TM gap above band 8 of a rectangular photonic crystal of round rods, with plane group p2mg

Light in the plane of an infinite crystal obeys −∇²E = (2πν)² εE, for the field perpendicular to the plane, where ν is 1 over the vacuum wavelength. The cell is spanned by perpendicular vectors of lengths 1 and 0.8. With centres in fractional coordinates, ε = 16 in discs of radius 0.05 centred at (1/4, 0.2) and (3/4, 0.8); ε = 16 in discs of radius 0.11 centred at (0, 1/2) and (1/2, 1/2); and ε = 1 elsewhere. Bound max ν₈(k) and min ν₉(k) over the Brillouin zone.

Bounds, including that on |k|, are rounded outwards (lower ones down, upper ones up). So are the percentages that bound gap/midgap, which come from the printed bounds on ν.

Wave vectors are listed in the reciprocal basis, so exp(2πi G·r) is periodic for integers G = (h, j), and |G|² = h² + 1.5625j². The discs fill f = 2×π×0.05²/0.8 ≈ 0.01963 and 2×π×0.11²/0.8 ≈ 0.09503 of the cell. So ε has mean 2.720 and Fourier coefficients 15 × Σ f F S, where F = 2J₁(x)/x at x = 2π|G| × radius, and S is the mean of exp(−2πi G·r) over the centres. These are the first few, with each entry calculated from unrounded values:

G | G² | x | F | S | coefficient
(1, 0) | 1 | 0.31, 0.69 | 0.988, 0.941 | 0, 0 | 0
(0, 1) | 1.5625 | 0.39, 0.86 | 0.981, 0.910 | 0.309, −1 | −1.207
(1, 1) | 2.5625 | 0.50, 1.11 | 0.969, 0.855 | −0.951, 0 | −0.271
(2, 0) | 4 | 0.63, 1.38 | 0.951, 0.779 | −1, 1 | 0.831
(2, 1) | 5.5625 | 0.74, 1.63 | 0.933, 0.703 | −0.309, −1 | −1.087
(0, 2) | 6.25 | 0.79, 1.73 | 0.925, 0.670 | −0.809, 1 | 0.735
(1, 2) | 7.25 | 0.85, 1.86 | 0.913, 0.625 | −0.588, 0 | −0.158

Write [g] for a function's matrix in the kept plane waves. Ritz's method, with [ε], gives upper bounds. By Cauchy–Schwarz, multiplication by a positive g is at least the operator that is [1/g]⁻¹ on those waves and 0 on the rest. Apply that to g = c − ε, with a constant c > 16. The omitted waves then decouple and see ε = c. So replacing [ε] by c − [1/g]⁻¹ gives lower bounds, so long as each omitted wave has |k + G|² ≥ cν².

Symmetry and time reversal leave 1/4 of the zone, a quadrilateral with corners Γ = (0, 0), X = (1/2, 0), Y = (0, 1/2) and S = (1/2, 1/2). There |k| ≤ 0.801, so c = (least omitted |G| − 0.801)²/1.2², rounded down, serves up to ν = 1.2. Where a coarse search puts the edges:

waves | next G² | c | ν₈ at Y | ν₉ at Γ | time
15 | 6.25 | 2 | ≤ 1.217, no lower bound | ≤ 1.228, no lower bound | 5 ms
47 | 18.0625 | 8.26 | ≤ 1.002, no lower bound | ≤ 1.098, no lower bound | 8 ms
133 | 55.0625 | 30.4 | [0.870, 0.910] | [1.026, 1.057] | 46 ms
353 | 140.5625 | 84.8 | [0.8982, 0.9045] | [1.0448, 1.0488] | 0.5 s

With 353 waves, the symmetry points and corners have:

k | vacuum ν² | ν₈ | ν₉
Γ | 0, 1 (×2), 25/16 (×2), 41/16 (×4) | [0.891, 0.898] | [1.044, 1.049]
X | 1/4 (×2), 29/16 (×4), 9/4 (×2), 61/16 (×4) | [0.871, 0.878] | [1.088, 1.092]
Y | 0.39 (×2), 1.39 (×4), 3.52 (×2), 4.39 (×4) | [0.898, 0.905] | [1.114, 1.118]
S | 0.64 (×4), 2.64 (×4), 3.77 (×4) | [0.883, 0.891] | [1.114, 1.118]

The quadratic form is convex in k. So on a triangle, the top Ritz value in the centre's eight lowest states is greatest at a corner, and bounds ν₈ from above. Five triangles give ν₈ ≤ 0.923:

corners | its ν there
Γ, (0, 1/4), (1/4, 1/4) | 0.904, 0.901, 0.903
Γ, X, (1/4, 1/4) | 0.916, 0.890, 0.903
(0, 1/4), Y, (1/4, 1/4) | 0.901, 0.917, 0.902
(1/4, 1/4), Y, S | 0.904, 0.923, 0.907
(1/4, 1/4), X, S | 0.899, 0.900, 0.918

For ν₉, take the lower-bound form, replace it by its tangent in k at the centre, and add a large penalty, of rank eight, on its own eight lowest states there. The least eigenvalue is then at most ν₉², and concave in k, so it's least at a corner. Five triangles give ν₉ ≥ 1.013:

corners | its ν there
Γ, (0, 1/4), (1/4, 1/4) | 1.016, 1.060, 1.060
Γ, X, (1/4, 1/4) | 1.013, 1.048, 1.053
(0, 1/4), Y, (1/4, 1/4) | 1.061, 1.096, 1.062
(1/4, 1/4), Y, S | 1.057, 1.093, 1.074
(1/4, 1/4), X, S | 1.066, 1.029, 1.059

Now bisect the worst cell repeatedly, each half keeping its parent's bound if that is better.

triangles | max ν₈ ≤ | min ν₉ ≥ | gap/midgap ≥ | time
2 + 2 | 0.946 | 0.936 | not proved | 0.2 s
5 + 5 | 0.923 | 1.013 | 9.2% | 0.6 s
20 + 20 | 0.906 | 1.044 | 14.1% | 2.6 s
80 + 80 | 0.905 | 1.044 | 14.2% | 9.7 s

So 0.905 < ν < 1.044 has no TM mode. Conversely ν₈ ≥ 0.8982 at Y and ν₉ ≤ 1.0488 at Γ, which encloses both edges and limits the ratio to 15.5%. Before rounding, the cutoff's uncertainty in those two levels makes up nearly all of the enclosures' combined width. Those two Ritz states hold 94% and 45% of their electric energy where ε = 16.

With 147 waves and other sizes:

radius | max ν₈ | min ν₉
0.035, 0.095 | [0.945, 1.046] | [1.074, 1.181]
0.045, 0.105 | [0.870, 0.950] | [1.029, 1.086]
0.055, 0.115 | [0.808, 0.872] | [0.993, 1.031]
0.065, 0.125 | [0.760, 0.812] | [0.956, 0.994]

Raising ε anywhere lowers every frequency, so 0.95 < ν < 0.993 stays free of TM modes even if each radius errs independently by up to 0.005.